Two strictly correlated electrons in a double dot

In continuous three-dimensional space, the density ρ is a sum of normalized Gaussians ∝ exp(−a|r − R|²) with centres R on the z axis: weight 1.5 with a = 1 at z = 0 and weight 0.5 with a = 4 at z = 1.5. At distance d the two electrons repel with 1/d. V is the least mean repulsion of any plan, a joint distribution of their positions with density ρ.

Bounds on V are rounded outwards (lower ones down, upper ones up). Percentages come from the printed numbers.

Let s be the distance from the z axis. Each electron has ⟨z⟩ = 0.375, a variance of 0.828 in z, and ⟨s²⟩ = 0.813. The mean d² is at most 4(0.828 + 0.813), which would need a fixed centre of mass. As 1/d is falling and convex in d², V ≥ 0.390, which misses by 7.6% of V (in percentages, the best upper bound below stands for V). Independent electrons would repel by 0.784 (uncertified).

Putting them on opposite sides of the axis keeps ρ and maximizes d² = (z − z′)² + (s + s′)², which leaves a transport problem in the half-plane of (z, s). On a mesh, a plan that pairs cells gives an upper bound. A bilinear Kantorovich potential with u(r) + u(r′) ≤ 1/d everywhere gives V ≥ ∫ρu. Both allow for the curvature of 1/d, at most 2/d³, inside the cells, and for the density beyond the mesh.
cells | V ≥ | V ≤ | gap/V | time
18×6 | 0.368 | 0.429 | 14% | 0.2 s
30×10 | 0.4108 | 0.4241 | 3.2% | 0.4 s
48×16 | 0.4188 | 0.4226 | 0.90% | 2 s
72×24 | 0.42069 | 0.42209 | 0.33% | 12 s
108×36 | 0.42125 | 0.42188 | 0.15% | 110 s

Moving the dots, with their shapes fixed (72×24 cells):
centres | V ≥ | V ≤
0, 0.375 | 0.5002 | 0.5022
0, 0.75 | 0.4788 | 0.4806
0, 2.25 | 0.3701 | 0.3713

The rest is uncertified, from the finest mesh. For an electron at a given z, the table has the density per unit length, the mean number to its left, its partner's mean position and distance, u on and off the axis, and half the Hartree potential on the axis, which an independent partner would give. Only the potentials' slopes are comparable.
z | per length | number to the left | partner's z | distance | u, s = 0 | u, s = 0.8 | ½v_H
−1.25 | 0.18 | 0.06 | 1.0 | 2.6 | 0.120 | 0.096 | 0.64
−1 | 0.31 | 0.12 | 1.1 | 2.5 | 0.159 | 0.130 | 0.73
−0.75 | 0.48 | 0.22 | 1.2 | 2.4 | 0.201 | 0.166 | 0.82
−0.5 | 0.66 | 0.36 | 1.3 | 2.4 | 0.246 | 0.203 | 0.91
−0.25 | 0.80 | 0.54 | 1.3 | 2.3 | 0.294 | 0.240 | 0.97
0 | 0.85 | 0.75 | 1.2 | 2.3 | 0.343 | 0.271 | 1.01
0.25 | 0.80 | 0.96 | 0.6 | 2.4 | 0.377 | 0.284 | 1.03
0.5 | 0.67 | 1.14 | −0.2 | 2.4 | 0.373 | 0.280 | 1.03
0.75 | 0.54 | 1.29 | −0.4 | 2.4 | 0.346 | 0.265 | 1.03
1 | 0.52 | 1.42 | −0.6 | 2.4 | 0.314 | 0.242 | 1.05
1.25 | 0.62 | 1.56 | −0.6 | 2.4 | 0.279 | 0.214 | 1.07
1.5 | 0.65 | 1.72 | −0.5 | 2.4 | 0.240 | 0.181 | 1.05
1.75 | 0.48 | 1.87 | −0.3 | 2.3 | 0.198 | 0.144 | 0.94
2 | 0.22 | 1.96 | −0.1 | 2.3 | 0.150 | 0.104 | 0.79

The plan has a correlation coefficient of −0.72 along the axis and −0.73 across it. Its mean d² is 5.6701, against the limit of 6.56, and d has mean 2.3776 and spread 0.13. With 1.29 electrons below z = 0.75, both lie on one side of it with probability 0.29; the least possible is 0.29, and independence gives 0.54.